Uncertainty principles compared for a quartic potential on the half-line

A particle on the half-line x > 0, with ψ(0) = 0, has H = −d²/dx² + V with V = x⁴ (ħ²/2m = 1). E₀ is its lowest energy. Find which inequalities for the kinetic energy T bound E₀, and how well.

Bounds are rounded outwards (lower ones down, upper ones up). Gaps and percentages come from the rounded numbers as printed.

Writing ψ = xf(x) makes f a radial function in 3 dimensions, with ∇²f = f″ + 2f′/x and weight x².

The radial field x^q has divergence (q + 2)x^(q − 1), so Cauchy–Schwarz gives 4T⟨x^(2q)⟩ ≥ (q + 2)²⟨x^(q − 1)⟩². The power means ⟨x^k⟩^(1/k) grow with k.

Hardy, q = −1. T ≥ (1/4)⟨1/x²⟩, so H ≥ U = x⁴ + 1/(4x²), and
  x²(U − 3/4) = x⁶ − 3x²/4 + 1/4 = (x² − 1/2)²(x² + 1) ≥ 0
gives E₀ ≥ 3/4 = 0.75.

Coulomb, q = 0. With s = 1/⟨1/x⟩, T ≥ 1/s², while ⟨x⁴⟩ ≥ s⁴. So ⟨H⟩ ≥ F = s⁴ + 1/s², and
  s²(F − 15/8) = s⁶ − 15s²/8 + 1 = s²(s² − 3/4)² + (3/2)(s² − 13/16)² + 5/512 ≥ 0
gives E₀ ≥ 15/8 = 1.875.

Heisenberg, q = 1. With s = √⟨x²⟩, T ≥ 9/(4s²), while ⟨x⁴⟩ ≥ s⁴. So ⟨H⟩ ≥ F = s⁴ + 9/(4s²), and
  s²(F − 81/25) = s⁶ − 81s²/25 + 9/4 = s²(s² − 1)² + 2(s² − 53/50)² + 7/2500 ≥ 0
gives E₀ ≥ 81/25 = 3.24.

Upper bound. The mean energy of any trial state is at least E₀. The state f = e^(−ax²/2) has ⟨xⁿ⁺²⟩/⟨xⁿ⟩ = (n + 3)/(2a), and kinetic energy 3a/2. So ⟨H⟩ = 3a/2 + 15/(4a²), which has a minimum near a = 1.71, and a = 5/3 gives E₀ ≤ 5/2 + 27/20 = 77/20 = 3.85.

A more flexible state does better. Take f = (1 + 5x²/6)φ with φ = e^(−5x²/4), so that f′/φ = −25x³/12 − 5x/6. Averaging over the normalized φ², ⟨xⁿ⁺²⟩/⟨xⁿ⟩ = (n + 3)/5, so ⟨x²⟩ = 3/5, ⟨x⁴⟩ = 3/5, ⟨x⁶⟩ = 21/25 and ⟨x⁸⟩ = 189/125. Then
  norm = ⟨25x⁴/36 + 5x²/3 + 1⟩ = 5/12 + 1 + 1 = 29/12
  kinetic = ⟨625x⁶/144 + 125x⁴/36 + 25x²/36⟩ = 175/48 + 25/12 + 5/12 = 295/48
  potential = ⟨25x⁸/36 + 5x⁶/3 + x⁴⟩ = 21/20 + 7/5 + 3/5 = 61/20
and E₀ ≤ (295/48 + 61/20)/(29/12) = 2207/580 < 3.8052.

So 3.2400 ≤ E₀ ≤ 3.8052, a gap of 15% of the zero-point energy. Numerically (uncertified) E₀ ≈ 3.79967. On the same scale the lower bounds 0.7500, 1.8750 and 3.2400 miss it by 80%, 51% and 15%, and the upper bounds 3.8500 and 3.8052 by 1.3% and 0.15%.